Lower bounds from smaller clusters, for a biexciton with hole masses 3 and 2 and electron masses 10 and 1 in a plane

Four point charges move in a continuous plane, with H = Σ pᵢ²/2mᵢ + Σᵢ<ⱼ qᵢqⱼ/rᵢⱼ and ħ = 1. Particles 1 to 4 have charges −1, +1, +1, −1 and masses 10, 3, 2, 1. E is the bottom of the spectrum, at zero total momentum. Labels such as 12 name groups of particles. Bound E by splitting H.

Bounds are rounded outwards (lower ones down, upper ones up). Gaps, and percentages of them, come from the printed numbers.

If H is split into pieces, E is at least the sum of their ground energies. An attraction −g/r with kinetic energy νk²/2, where the momentum k is conjugate to the separation, has the ground energy −2g²/ν. An isolated pair has ν = 1/mᵢ + 1/mⱼ:
attracting pairs | g | ν | energy alone
12 | 1 | 13/30 | −60/13
13 | 1 | 0.6 | −10/3
24 | 1 | 4/3 | −1.5
34 | 1 | 1.5 | −4/3

Drop the repulsions (14, 23) and divide each particle's kinetic energy equally among its attractions. Rounded down, the pairs get ν₁₂ = 0.2166; ν₁₃ = 0.3; ν₂₄ = 2/3; ν₃₄ = 0.75, so E ≥ −2[1/0.2166 + 1/0.3 + 1/(2/3) + 1/0.75] ≥ −21.567. Better, particle 1 gives all to 12; 2 gives all to 12; 3 gives all to 13; 4 gives 0.5 to 24 and 0.5 to 34. Then ν₁₂ = 13/30; ν₁₃ = ν₂₄ = ν₃₄ = 0.5, and E ≥ −2[1/(13/30) + 3 × 1/0.5] ≥ −16.616.

At zero total momentum p₁ can be eliminated, and any combination Σcₙpₙ with cⱼ − cᵢ = 1 (and c₁ = 0) is conjugate to the separation of i and j. A semidefinite program picks
k₁₂ = p₂ + 0.173p₃ + 0.389p₄, ν₁₂ = 0.404
k₁₃ = 0.105p₂ + p₃ + 0.327p₄, ν₁₃ = 0.519
k₂₄ = −0.163p₂ + 0.098p₃ + 0.837p₄, ν₂₄ = 0.782
k₃₄ = 0.053p₂ − 0.271p₃ + 0.729p₄, ν₃₄ = 0.818
To three decimals, Σνk² is 0.433p₂² + 0.599p₃² + 1.099p₄² + 0.2p₂·p₃ + 0.2p₂·p₄ + 0.199p₃·p₄, and twice the kinetic energy is 0.433p₂² + 0.6p₃² + 1.1p₄² + 0.2p₂·p₃ + 0.2p₂·p₄ + 0.2p₃·p₄. Unrounded, the latter minus the former is positive semidefinite. So E ≥ −2[1/0.404 + 1/0.519 + 1/0.782 + 1/0.818] ≥ −13.807.

A triple can also keep part of a repulsion. Each takes a positive part of the kinetic form, which fixes its three ν (rounded here, with their shares of the isolated values; the rest of each is spent in triples that lack that pair). Its energy is at least inf (hφ)/φ for its Hamiltonian h and any φ > 0 (Barta). Here log φ is a polynomial of 255 terms in compactified distances, and Bernstein expansions verify the infimum. With optimized shares:
123: potential −0.63/r₁₂ − 0.78/r₁₃ + 0.85/r₂₃, with ν₁₂ = 0.2609 (60%), ν₁₃ = 0.3961 (66%), ν₂₃ = 0.3560 (43%). Its pair 13 alone would have −3.072, and the triple is above −3.1498.
124: potential −0.37/r₁₂ − 0.78/r₂₄ + 0.67/r₁₄, with ν₁₂ = 0.1693 (39%), ν₂₄ = 0.6599 (49%), ν₁₄ = 0.2626 (24%). Its pair 24 alone would have −1.844, and the triple is above −1.8716.
134: potential −0.22/r₁₃ − 0.66/r₃₄ + 0.33/r₁₄, with ν₁₃ = 0.1765 (29%), ν₃₄ = 0.7701 (51%), ν₁₄ = 0.2502 (23%). Its pair 34 alone would have −1.131, and the triple is above −1.1544.
234: potential −0.22/r₂₄ − 0.34/r₃₄ + 0.15/r₂₃, with ν₂₄ = 0.3739 (28%), ν₃₄ = 0.4841 (32%), ν₂₃ = 0.0217 (2.6%). Its pair 34 alone would have −0.4776, and the triple is above −0.7053, by a smaller φ of 71 terms.
So E ≥ −3.1498 − 1.8716 − 1.1544 − 0.7053 ≥ −6.882.

From above, 200 correlated Gaussians give E ≤ −6.103, in ball arithmetic. Relative to that energy:
pieces | E ≥ | gap | seconds
pairs, equal shares | −21.567 | 253% | –
pairs, tuned shares | −16.616 | 172% | –
pairs, mixed momenta | −13.807 | 126% | 0.03
triples | −6.882 | 13% | 200
Thus −6.882 ≤ E ≤ −6.103, from the row for triples. Triples close 90% of the gap that pairs leave.

The rest is uncertified. The triples' own trial energies add up to −6.730, so up to about 20% of their gap comes from bounding them, and the rest from the splitting. With the repulsions dropped, the best triples would give about −13.4. In the Gaussian state the repulsion is 1.68 (14) and 2.03 (23), or 48% of the pairs' gap of 7.704. Each triple's mean in that state exceeds its bound. The last column is the loss, relative to |E|, of the best splitting without that triple and its copies.
triple | mean | excess, over all copies | loss without it
123 | −2.9713 | 0.1785 | 31%
124 | −1.6395 | 0.2321 | 16%
134 | −0.9768 | 0.1776 | 7.1%
234 | −0.5163 | 0.1890 | 4.3%

The relaxations' optimal ⟨1/r⟩, beside the Gaussian state's:
pairs | coupling | pairs' optimum | triples' optimum | Gaussians
12 | −1 | 9.90 | 7.3 | 8.33
13 | −1 | 7.71 | 4.0 | 3.08
14 | +1 | dropped | 1.6 | 1.68
23 | +1 | dropped | 1.8 | 2.03
24 | −1 | 5.12 | 2.6 | 1.92
34 | −1 | 4.89 | 2.9 | 2.59